The best order of 4 unequal screened charges in a linear harmonic trap

4 classical particles move on the x axis: 2 of kind A (charge q = 4, trap energy 0.5x²), 1 of kind B (charge q = 6, trap energy 0.5x²) and 1 of kind C (charge q = 9, trap energy 0.5x²). A pair at distance r adds qq′ exp(−r)/r. Find the order in the ground state, and enclose its energy E₀.

Bounds, including the cost of other orders, are rounded outwards (lower ones down, upper ones up), and the closest rival's energy down and its slack up. Percentages come from the printed bounds.

Clusters first. Write each trap energy as kx²/2. The k total 4, so Lagrange's identity bounds the trap energy below by Σ_pairs kk′r²/8, and each pair can be minimized alone.
pair | number | energy | best r | minimum
AA | 1 | (1/8)r² + 16 exp(−r)/r | 2.586 | 1.3019
AB | 2 | (1/8)r² + 24 exp(−r)/r | 2.806 | 1.5012
AC | 2 | (1/8)r² + 36 exp(−r)/r | 3.035 | 1.7216
BC | 1 | (1/8)r² + 54 exp(−r)/r | 3.271 | 1.9642
So E₀ ≥ 9.71. The sum of a triple's three such pair energies has the minimum (certified as below) AAB 5.673 (×1), AAC 6.164 (×1), BAC 6.639 (×2). Each pair lies in 2 triples, and dividing the total by 2 gives E₀ ≥ 12.55.

In a fixed order each pair energy is convex in x′ − x, so it lies above its tangent at trial positions, a constant force qq′ e⁻ʳ(1 + r)/r². The particles then decouple. With G the net force on one from the others, minimizing kx²/2 − Gx gives E ≥ E_trial − Σ (kx − G)²/(2k) for that whole order. Take BAAC at −2.84, −0.87, 0.75, 2.95. For each later particle, a row gives the distance, the pair energy and the force on that particle.
B₁ | 1.97, 1.699, 2.561 | 3.59, 0.1845, 0.236 | 5.79, 0.0285, 0.033
A₂ | 1.62, 1.9546, 3.161 | 3.82, 0.2066, 0.261
A₃ | 2.2, 1.8131, 2.637
particle | G | kx | slack
B₁ | −2.83 | −2.84 | 5.0×10⁻⁵
A₂ | −0.861 | −0.87 | 4.1×10⁻⁵
A₃ | 0.76 | 0.75 | 5.0×10⁻⁵
C₄ | 2.931 | 2.95 | 0.00018
The rows' pair energies sum to 1.912 + 2.1612 + 1.8131, and the trap adds 9.0438. The minimum for BAAC is therefore in [14.9297, 14.9301].

trial for BAAC | lower | upper | gap/E₀
equal spacing 1.9 from −2.85, matched to the equilibrium | 7.3 | 15.4 | 54%
equilibrium rounded to 0.1 | 14.04 | 14.99 | 6.4%
equilibrium rounded to 0.01 | 14.92977 | 14.93009 | 0.0021%
equilibrium rounded to 0.001 | 14.930012 | 14.930024 | 8.0×10⁻⁵%
Measured from the final upper bound, the cluster bounds leave 35% and 16%.

The closest rival, ABAC, taken at −2.9, −1, 0.8, 3, has the unbalanced forces −0.139, 0.146, 0.127, −0.034, so it can't go below its energy less its slack, 15.802 − 0.029 = 15.773. Certifying all 6 orders (up to reflection) at their equilibria, in interval arithmetic, took under 0.01 s.
rank | order | spacings | E, at least
1 | BAAC | 1.97, 1.62, 2.20 | 14.930022
2 | ABAC | 1.93, 1.80, 2.19 | 15.798
3 | AABC | 1.74, 1.80, 2.39 | 15.885
4 | ACAB | 2.12, 2.01, 1.95 | 16.77
5 | AACB | 1.73, 2.00, 2.35 | 16.86
6 | ABCA | 1.90, 2.20, 2.11 | 17.75
The first equilibrium's energy is at most 14.930023. So 14.930022 ≤ E₀ ≤ 14.930023, and the ground state is BAAC. Any inequivalent order costs at least 0.86 more, about 5.8% of E₀.